The transverse-field Ising model on a ring of 9 with third-neighbour bonds, at Γ = 0.5

With Pauli matrices on 9 sites, H = C − Γ Σ Xᵢ and C = Σ J ZᵢZⱼ over 18 bonds:
J = −1 on the path 1–2–…–9, 1–4, 1–7, 1–9, 2–5, 2–8, 3–6, 3–9, 4–7, 5–8, 6–9
Bound the lowest energy E₀.

Bounds are rounded outwards (lower ones down, upper ones up), and the values g(b) are rounded down before they are summed. Errors come from the printed bounds.

C is least, −18, in 2 configurations, such as all up. So −18 − 9×0.5 = −22.5 ≤ E₀ ≤ −18. Give each site half of its bonds' energy, of size at most ½Σ|J|. Xᵢ anticommutes with that, so E₀ ≥ −9×√(0.5² + 2²) ≥ −18.554.

No off-diagonal element is positive, so E₀ ≥ min Hψ/ψ over configurations, for any ψ > 0 (Barta). Take ψ = r^(C/2) with r = 0.53. If flipping site i raises C by 2bᵢ, then Hψ/ψ = Σ g(bᵢ) with g(b) = −b/2 − 0.5×0.53ᵇ, which is at least −2.04 at b = 4, −1.141 at 2, −0.5 at 0, −0.78 at −2, −4.337 at −4. The worst configuration at each value of C:
C | configurations | down spins of the worst | Hψ/ψ
−18 | 2 | {} | 9g(4) ≥ −18.36
−10 | 18 | {1} | 4g(4) + 4g(2) + g(−4) ≥ −17.061
−6 | 42 | {1,4} | 2g(4) + 4g(2) + g(0) + 2g(−2) ≥ −10.704
−2 | 198 | {1,3} | 2g(4) + 2g(2) + 3g(0) + 2g(−4) ≥ −16.536
2 | 180 | {1,3,6} | g(4) + g(2) + 3g(0) + 3g(−2) + g(−4) ≥ −11.358
6 | 54 | {1,3,5} | 2g(2) + 2g(0) + 2g(−2) + 3g(−4) ≥ −17.853
10 | 18 | {1,3,5,7} | 2g(0) + 4g(−2) + 3g(−4) ≥ −17.131
So Barta's bound is E₀ ≥ −18.36.

The eigenvector certifies −18.28162 ≤ E₀ ≤ −18.28161. It has mean X ≈ 0.13, and weight ≈ 0.96 on the 2 minima of C. Optimized Barta and Rayleigh bounds, with sizes counted after symmetry, and errors from that upper end relative to the 0.28161 that it gains below −18:
  log ψ ∝ C (1 parameter): −18.347 (23%) and −18.252 (11%)
  a weight per bond (2 parameters): −18.319 (13%) and −18.253 (10%)
  + ZᵢZⱼ at distance 2 (4 parameters): −18.2893 (2.7%) and −18.2743 (2.6%)
  + any function of each bᵢ (6 parameters): −18.28181 (0.071%) and −18.28145 (0.057%)
Minimizing ⟨H⟩ subject only to ⟨O†O⟩ ≥ 0 needs no enumeration. It gives −18.325 (15%; 13 moments) with O spanned by 1 and single Paulis, −18.325 (15%; 28 moments) with bond ZZ too and −18.28203 (0.15%; 164 moments, 0.2 s) with all bond strings.

The two simple lower bounds at other fields, each retuned:
Γ | anticommutation ≥ | r | Barta ≥ | E₀ ≤
0.25 | −18.15 | 0.44 | −18.09 | −18.07
1 | −20.13 | 0.641 | −19.52 | −19.13
3 | −32.45 | 0.8381 | −31.33 | −29.18
10 | −91.79 | 0.9497 | −91.23 | −90.46